Local-energy lower bounds in the symmetric S sector of (K⁻, K⁻, ⁴He)

Particles 1 and 2 are kaons of mass 1, and 3 is a ⁴He nucleus of mass 7.55, idealized as nonrelativistic point charges in continuous space. With ħ, e and the kaon's mass set to 1,
H = p₁²/2 + p₂²/2 + p₃²/15.1 − 2/r₁ − 2/r₂ + 1/r₁₂,
where r₁ and r₂ are measured from particle 3 and p₃ = −p₁ − p₂.
The symmetric S sector has L = 0, even parity and symmetry in the positions of 1 and 2. Its continuum starts at E∞ = −1.76608187…, the 1s energy of (K⁻, ⁴He), whose reduced mass is about 0.8830. Bound the bottom E₁ of its spectrum from below without knowing any higher level, with gaps relative to the binding energy B = E∞ − E₁.

Bounds and the final range are rounded outwards (lower ends down, upper ends up). Gaps come from the printed numbers.

Barta's inequality. Take φ = exp(−S), which needn't be normalizable. Writing ψ = φf gives ⟨H⟩ = ∫ |φ|² Σᵢ|∇ᵢf|²/(2mᵢ) + ⟨Hφ/φ⟩, so E₁ is at least the infimum of the local energy Hφ/φ = V + Σᵢ(ΔᵢS − |∇ᵢS|²)/(2mᵢ). The poles of the potential V cancel if S's slope in each distance is exactly that pair's reduced mass times its attraction, here (151/171) × 2 and −0.5 × 1. That gives S₀ ≈ 1.76608r₁ + 1.76608r₂ − 0.5r₁₂ and, with θᵢ the angle at particle i,
Hφ/φ ≈ −3.782 + 0.883 cos θ₁ + 0.883 cos θ₂ − 0.413 cos θ₃.
This is least on a straight line, since a stationary triangle would need all three cosines' coefficients to share a strict sign. With particle 1, 2 or 3 in the middle it is −4.195, −4.195 or −1.603, so E₁ ≥ −4.2. Dropping the repulsion and p₃² gives −4, which is better. From above, 145 Hylleraas terms give E₁ ≤ −2.55323, which sets the scale B ≈ 0.7871.

Cubic corrections. Take S = S₀ + P/(ℓ² + r₁² + r₂²) with ℓ = 2, where the cubic P leaves those slopes unchanged wherever two particles meet. Hφ/φ is concave in P, so the best P solves a convex problem. Its terms were dropped one at a time, always the one least missed on a sample of triangles. The table admits them in the reverse order, and gives the best bound so far:
term added | E₁ ≥ | gap/B
r₁₂² | −4.2 | 2.1
(r₁ + r₂)(r₁r₂ − r₁₂²) | −3.67 | 1.4
(r₁³ + r₂³) | −3.197 | 0.82
r₁₂³ | −3.189 | 0.81
[r₁r₂(r₁ + r₂ − r₁₂) + r₁₂(r₁² + r₂²)/2] | −3.028 | 0.60
(r₁² + r₂²) | −2.992 | 0.56
With all the terms, ℓ = 0.4 gives −3.143, ℓ = 0.8 gives −3.047 and ℓ = 5 gives −3.175.

Certificates. Clearing denominators turns Hφ/φ − E into a polynomial of degree 11, and its Bernstein coefficients are checked to be nonnegative on boxes of size and shape that cover all triangles, however large. With P's coefficients rounded, which can cost a little,
P = 0.71r₁₂² − 0.25(r₁ + r₂)(r₁r₂ − r₁₂²) proves E₁ ≥ −3.71;
P = 0.83r₁₂² − 0.36(r₁³ + r₂³) − 0.12(r₁ + r₂)(r₁r₂ − r₁₂²) proves E₁ ≥ −3.202;
P = 0.37(r₁² + r₂²) + 0.73r₁₂² − 0.81(r₁³ + r₂³) − 0.32r₁₂³ − 0.46(r₁ + r₂)(r₁r₂ − r₁₂²) + 0.55[r₁r₂(r₁ + r₂ − r₁₂) + r₁₂(r₁² + r₂²)/2] proves E₁ ≥ −3.001. On a few triangles, the local energy of S₀ compares as follows with that for the last P, whose three parts use the unrounded slopes:
r₁, r₂, r₁₂ | Hφ/φ for S₀ | S's three slopes | V | terms linear in S | quadratic term | Hφ/φ
0.7, 1.4, 0.7 | −4.20 | 1.73, 1.34, −0.184 | −2.857 | 3.324 | −3.122 | −2.655
0.7, 1.4, 1.4 | −2.89 | 1.73, 1.36, −0.0346 | −3.571 | 3.567 | −2.773 | −2.777
0.7, 1.4, 2.1 | −1.60 | 1.79, 1.43, −0.0311 | −3.81 | 3.67 | −2.54 | −2.68
0.7, 3.5, 2.8 | −4.20 | 1.82, 0.881, 0.0697 | −3.071 | 3.255 | −2.475 | −2.291
1.4, 7, 7 | −2.87 | 1.90, 0.893, −0.0287 | −1.57 | 1.64 | −2.49 | −2.42
4.2, 5.6, 7 | −2.55 | 1.51, 1.09, 0.00625 | −0.69 | 0.44 | −1.98 | −2.23

What holds the cubic bound down at ℓ = 2. The dual optimum (uncertified) is a distribution over the triangles where Hφ/φ is least, here with r₁ ≤ r₂. Each row merges nearby triangles and shows the heaviest:
weight | r₁, r₂, r₁₂
52% | 1.25, 1.26, 2.14
28% | 0.442, 0.517, 0.075 (flat)
15% | infinitely large, as ≈ 0 : 1.00 : 1.00 (flat)
5% | ≈ 0, 0.966, 0.966 (flat)
< 1% | all others

Higher degrees. Take S = S₀ + P/(ℓ² + r₁² + r₂²)ⁿ, with P of degree 2n + 1 and ℓ from a coarse scan:
n | coefficients | ℓ | E₁ ≥ | gap/B | seconds
1 | 6 | 2 | −2.992 | 0.56 | 1
2 | 23 | 1 | −2.6284 | 0.096 | 5
3 | 55 | 1 | −2.5678 | 0.019 | 20
4 | 106 | 1 | −2.55626 | 0.0038 | 60
So −2.55626 ≤ E₁ ≤ −2.55323. The binding energy lies between 0.78714 and 0.79018.